Local energies of the fully frustrated transverse-field Ising ladder

Each cell n ∈ ℤ has two spins ½, with Pauli matrices (Xₙ, Yₙ, Zₙ) and (X′ₙ, Y′ₙ, Z′ₙ), and

H = Σₙ [−ZₙZₙ₊₁ + Z′ₙZ′ₙ₊₁ − ZₙZ′ₙ − 1.5 (Xₙ + X′ₙ)].

Bound the ground-state energy per cell, e, by Barta's inequality with Jastrow functions.

Bounds are rounded outwards (lower ones down, upper ones and ⟨H⟩ up), but a fraction's decimal after ≈ is rounded to the nearest. Gaps come from the printed bounds.

No off-diagonal element in the z basis is positive. The ground state is then nonnegative, so for any ψ > 0, e is an average of the local energy Hψ/ψ per cell over configurations, and at least its minimum. A pattern lists the sites in the order 1, 1′, 2, … and repeats.

For ψ = 1 the local energy is −4 on ↑↑, −2 on ↑↓, −5 on ↑↑↑↓, −1 on ↑↑↓↑ and −14/3 on ↑↑↑↑↑↓, and a search of all patterns finds nothing lower than −5.

For ψ = Πₙ u^((1/2) ZₙZ′ₙ) v^((1/2) ZₙZₙ₊₁) w^((1/2) Z′ₙZ′ₙ₊₁), lowering Zₙ multiplies ψ by u^(−Z′ₙ) v^(−Zₙ₋₁ − Zₙ₊₁); lowering Z′ₙ, by u^(−Zₙ) w^(−Z′ₙ₋₁ − Z′ₙ₊₁) (with the values before the move).

pattern | local energy | at u = 4/3, v = 4/3, w = 3/4
↑↑ | −1 − 1.5(u⁻¹v⁻² + u⁻¹w⁻²) | −3.6328
↑↓ | 1 − 1.5(uv⁻² + uw⁻²) | −3.6806
↑↑↑↓ | −2 − 0.75(u⁻¹v⁻² + u⁻¹w² + uv⁻² + uw²) | −3.7578
↑↑↓↑ | 2 − 0.75(u⁻¹w⁻² + u⁻¹v² + uw⁻² + uv²) | −3.5556
↑↑↓↓ | −1 − 1.5(u⁻¹w² + u⁻¹v²) | −3.6328
↑↓↓↑ | 1 − 1.5(uw² + uv²) | −3.6806

Each piece of the local energy depends on at most five consecutive spins, so a configuration is a path through overlapping words, and the lowest is a cycle. The table shows a few, including the lowest from a search of them all, the pattern ↑↑↑↓, so e ≥ −481/128 ≈ −3.7578.

For ψ = Πₙ u^((1/2) ZₙZ′ₙ) v^((1/2) ZₙZₙ₊₁) w^((1/2) Z′ₙZ′ₙ₊₁) t^((1/2) Z′ₙZₙ₊₂), lowering Zₙ multiplies ψ by u^(−Z′ₙ) v^(−Zₙ₋₁ − Zₙ₊₁) t^(−Z′ₙ₋₂); lowering Z′ₙ, by u^(−Zₙ) w^(−Z′ₙ₋₁ − Z′ₙ₊₁) t^(−Zₙ₊₂).

pattern | local energy | at u = 16/13, v = 23/17, w = 17/23, t = 15/14
↑↑ | −1 − 1.5(u⁻¹v⁻²t⁻¹ + u⁻¹w⁻²t⁻¹) | −3.7036
↑↓ | 1 − 1.5(uv⁻²t + uw⁻²t) | −3.7013
↑↑↑↓ | −2 − 0.75(u⁻¹v⁻²t⁻¹ + u⁻¹w²t⁻¹ + uv⁻²t + uw²t) | −3.7021
↑↑↓↑ | 2 − 0.75(u⁻¹w⁻²t⁻¹ + u⁻¹v²t⁻¹ + uw⁻²t + uv²t) | −3.7028
↑↑↓↓ | −1 − 1.5(u⁻¹w²t⁻¹ + u⁻¹v²t⁻¹) | −3.7036

With words of six spins, the search finds no cycle below the pattern ↑↑, so e ≥ −3.7036.

A matrix-product state of bond dimension 32 gives e ≤ −3.465. Each row below optimizes one factor for every product of z components of its type and of even degree. Distances count places in the order above. The factors printed above were simplified, so a row of the same type can do better. A gap is the distance to −3.465 as a fraction of |e| ≈ 3.465.

products | factors | e ≥ | gap | some lowest patterns | ⟨H⟩ in ψ | time
pairs, distance ≤ 1 | 2 | −5 | 44% | ↑↑↑↓ | −2.99999 | 0.01 s
pairs, distance ≤ 2 | 4 | −3.703 | 6.9% | ↑↑, ↑↑↑↓, ↑↑↓↑ | −3.452 | 0.01 s
pairs, distance ≤ 3 | 6 | −3.703 | 6.9% | ↑↑, ↓↑, ↑↑↑↓ | −3.438 | 0.01 s
pairs, distance ≤ 4 | 8 | −3.552 | 2.5% | ↑↑↑↓, ↓↑↓↓, ↑↑↑↑↓↓↓↓ | −3.4624 | 0.05 s
pairs, distance ≤ 5 | 10 | −3.545 | 2.3% | ↑↑↑↓, ↓↑↓↓, ↑↑↑↑↓↓↓↓ | −3.4626 | 0.07 s
pairs, distance ≤ 6 | 12 | −3.540 | 2.2% | ↓↑, ↑↑↑↓, ↑↓↓↑ | not computed | 0.3 s
degree ≤ 4, distance ≤ 3 | 8 | −3.703 | 6.9% | ↑↑, ↓↑, ↓↓ | −3.430 | 0.03 s
degree ≤ 4, distance ≤ 4 | 16 | −3.531 | 1.9% | ↑↑, ↓↓, ↑↑↑↓ | −3.4630 | 0.1 s

So local energies and that state give −3.531 ≤ e ≤ −3.465. The lower bound comes from the optimized factors of the row “degree ≤ 4, distance ≤ 4”, by a separate certificate that is not printed. For comparison, locally translation-invariant density matrices on seven spins give e ≥ −3.509 (0.4 s), a gap of 0.044, which is 1.5 times narrower than the 0.066 of local energies. Altogether, with those density matrices, −3.509 ≤ e ≤ −3.465.